Weighted clusters for a compass–Heisenberg-type model on a six-coordinated trigonal net, K = (1, 1), J = 1

Spins 1/2 with Pauli matrices σ = (X, Y, Z) sit on an infinite six-coordinated trigonal net. Its 3D cell has six sites (A1 to A6), and A3(1,0,0) is A3 shifted by (1,0,0) cells. Each cell's 18 bonds form two symmetry classes:
class 1, K₁ = 1: x-bonds A1–A2, A1–A3(1,0,0), A2–A6, A3–A4, A4–A5, A5–A6(−1,0,0); y-bonds A1–A2(−1,0,0), A1–A3, A2–A6(1,0,0), A3–A4(1,0,0), A4–A5(−1,0,0), A5–A6 (making one-dimensional strands)
class 2, K₂ = 1: z-bonds A1–A5(0,0,−1), A1–A5(0,1,−1), A2–A4(1,0,−1), A2–A4(2,−1,0), A3–A6(−1,1,0), A3–A6(−1,1,−1) (making chains)
H = Σ K σᵞᵢσᵞⱼ + J Σ σᵢ·σⱼ counts each bond once, with J = 1. Here γ is the bond's own axis. Bound the ground-state energy per site, e.

Bounds are rounded outwards (lower ones down, upper ones up). Unless stated otherwise, gaps and percentages come from the printed numbers.

Let k₁, k₂ be the means of ⟨σᵞσᵞ⟩ over each class and c₁, c₂ those of ⟨σ·σ⟩ over each class. Then e = 2k₁ + k₂ + 2c₁ + c₂. A symmetry that permutes the bonds' axes permutes X, Y and Z with them, by a rotation that includes time reversal if the permutation is odd. One bond is diagonal in Bell states, with levels −4, 0, 2, 2. Term by term, e ≥ −3 × 4 = −12.0000.

Any state bounds e from above. These repeat a unit along the given cell vectors, perhaps with commuting or disjoint gates on top, so that interval arithmetic can evaluate them on the infinite lattice.
optimized unit | repeated by | e ≤
six unentangled spins | (1,0,0) (0,1,0) (0,0,1) | −4 + 10⁻⁶
six spins with 18 commuting gates exp(−iθSᶻSᶻ), one a bond, in local axes | (1,0,0) (0,1,0) (0,0,1) | −4.7295
one 16-site and one 2-site cluster | (2,0,−1) (1,−1,1) (0,1,0) | −4.4773
one 16-site and one 2-site cluster joined by four 4-site and one 2-site gate | (2,0,−1) (1,−1,1) (0,1,0) | −4.6333

For Anderson's cluster bound, spread one cell's total couplings, 12 for k₁, 6 for k₂, 12 for c₁ and 6 for c₂, over the matching terms in a cluster, to make an operator W. Averaged over its symmetry copies, ⟨W⟩ = 6e in the ground state, so e ≥ λ/6 for its lowest eigenvalue λ. The weights can be tuned, and other terms added with weights that cancel over equivalent places, since neither changes that average. These are five of 46 clusters tried with tuned weights, each the best trade-off of bound and simplicity in its size range, except V, picked as a weaker contrast:
I, A1 with four of its six neighbours: A1, A2(−1,0,0), A3(1,0,0), A5(0,0,−1), A5(0,1,−1)
II, A1 with its six neighbours: A1, A2(−1,0,0), A3(1,0,0), A2, A3, A5(0,0,−1), A5(0,1,−1)
III, A1 with its six neighbours and two further sites: A1, A2(−1,0,0), A3(1,0,0), A2, A3, A5(0,0,−1), A5(0,1,−1), A4(1,0,−1), A6(−1,1,−1)
IV, A1 with its six neighbours and four further sites: A1, A2(−1,0,0), A3(1,0,0), A2, A3, A5(0,0,−1), A5(0,1,−1), A4(1,0,−1), A6(−1,1,−1), A4(0,0,−1), A6(0,1,−1)
V, a class-1 square with six of its 16 neighbours and one further site: A1, A2, A6, A2(−1,0,0), A5, A3(1,0,0), A4(1,0,0), A3, A5(1,0,0), A5(0,0,−1), A3(1,−1,0)

The table has certified lower bounds on e, with the number of free weights in brackets. The gap is from a row's best bound to the best trial state's energy, relative to that energy's magnitude, 4.7295.
cluster | sites | bonds by class | equal weights | tuned weights | added pair terms | added four-site terms | gap | seconds
I | 5 | 2+2 | −6.3930 | none free | −6.3918 (1) | none free | 35% | <0.1
II | 7 | 4+2 | −5.4448 | −5.4448 (2) | −5.4084 (8) | none free | 14% | 0.1
III | 9 | 6+4 | −6.2490 | −5.4043 (6) | −5.3438 (24) | not run | 13% | 0.6
IV | 11 | 8+6 | −6.2896 | −5.3941 (10) | −5.3416 (47) | not run | 13% | 11
V | 11 | 12+2 | −6.3034 | −5.9107 (10) | −5.5981 (51) | not run | 18% | 6
On IV, tuned weights close 57% of the gap from −6.2896 and added pair terms 3.4%. The 9 sites of III beat the 11 of V by 0.2543.

Number the sites of III from 1 to 9. Each row's terms share its weight evenly.
for | terms | equal weight | mean in a ground state of that W | tuned weight
k₁ | 1–2, 1–3 | 4 | −0.583 | 5
k₁ | 1–4, 1–5 | 4 | −0.535 | 6.2
k₁ | 6–8, 7–9 | 4 | −0.815 | 0.8
k₂ | 1–6, 1–7 | 3 | −0.234 | 5.2
k₂ | 4–8, 5–9 | 3 | −0.479 | 0.8
c₁ | 1–2, 1–3 | 4 | −1.372 | 6.1
c₁ | 1–4, 1–5 | 4 | −1.338 | 5.9
c₁ | 6–8, 7–9 | 4 | −2.374 | 0
c₂ | 1–6, 1–7 | 3 | −0.942 | 5.8
c₂ | 4–8, 5–9 | 3 | −1.488 | 0.2
Equal weights let c₁ be −2.374 on 6–8 but −1.338 on the equivalent 1–4. Tuning gives these two terms the weights 0 and 3.0, and both means become −1.325 in a mixture of the tuned W's lowest states. With these rounded weights, interval Cholesky factorization proves W ≥ −32.4285, so e ≥ −5.4048. The table's −5.4043 comes from a separate certificate, with the weights tuned to seven decimals.

That optimum still tells apart operators that the lattice makes equivalent. Added terms equalize the sets (a), (b) and (c) in turn, each the best of up to four tried, using six of the 18 further free weights.
set | added terms | mean just before its turn | weight
(a) | X₁X₈, Y₁Y₉ | 0.235 | −0.4
(a) | X₁X₉, Y₁Y₈ | 0.358 | 0.4
(a) | X₂X₆, Y₃Y₇ | 0.236 | −0.4
(a) | X₃X₇, Y₂Y₆ | 0.403 | 0.4
(b) | X₂X₅, Y₃Y₄ | 0.241 | −1.1
(b) | X₃X₄, Y₂Y₅ | 0.410 | 1.1
(c) | Z₁Z₂, Z₁Z₃ | −0.448 | 1.9
(c) | Z₁Z₄, Z₁Z₅ | −0.465 | −0.2
(c) | Z₇Z₉, Z₆Z₈ | −0.527 | −1.7
The ten earlier weights are now 6.4, 5, 0.6, 4.1, 1.9, 5.1, 6.3, 0.6, 6.4, −0.4. With this rounding, W ≥ −32.1088, so e ≥ −5.3515, a gain of 0.0533. With unrounded weights, the three steps bring 55%, 23% and 22% of the gain. The table's −5.3438 comes from a separate certificate, with all 24 free weights tuned to seven decimals.

The best lower bound is the table's entry for IV with added pair terms, whose certificate isn't printed. So −5.3416 ≤ e ≤ −4.7295, which is 0.7295 to 1.3416 below the unentangled state's −4. Diagonalizing 12 sites with periods (1,0,1) (1,−1,0) (0,1,−1) gives an uncertified −5.3357.
uncertified mean | optimum of cluster IV | best trial state | difference × coefficient in e
k₁ | −0.4489 | −0.5107 | −0.1236
k₂ | −0.4499 | −0.1770 | 0.2729
c₁ | −1.3298 | −1.1594 | 0.3408
c₂ | −1.3340 | −1.2125 | 0.1215
The last column adds up to 0.6116, which differs from cluster IV's gap of 0.6121 as its optimum's means are only approximate.

Retuning cluster IV, without added terms, at other values of J gives these bounds, beside its uncertified means:
J | e ≥ | k₁ | k₂ | c₁ | c₂
0.25 | −2.4547 | −0.54 | −0.43 | −1.27 | −1.27
0.5 | −3.4222 | −0.51 | −0.46 | −1.31 | −1.29
0.75 | −4.4051 | −0.49 | −0.47 | −1.32 | −1.30
1.25 | −6.3863 | −0.47 | −0.48 | −1.33 | −1.31
1.5 | −7.3804 | −0.47 | −0.48 | −1.33 | −1.31
2 | −9.3720 | −0.46 | −0.48 | −1.33 | −1.32
Used as a trial state at another J, the original ground state has energy e + (2c₁ + c₂)(J − 1), which can't be below that row's bound. Since e ≤ −4.7295, J = 2 gives 2c₁ + c₂ ≥ (−9.3720 + 4.7295)/1 ≥ −4.643 and J = 0.25 gives 2c₁ + c₂ ≤ (−2.4547 + 4.7295)/(−0.75) ≤ −3.033.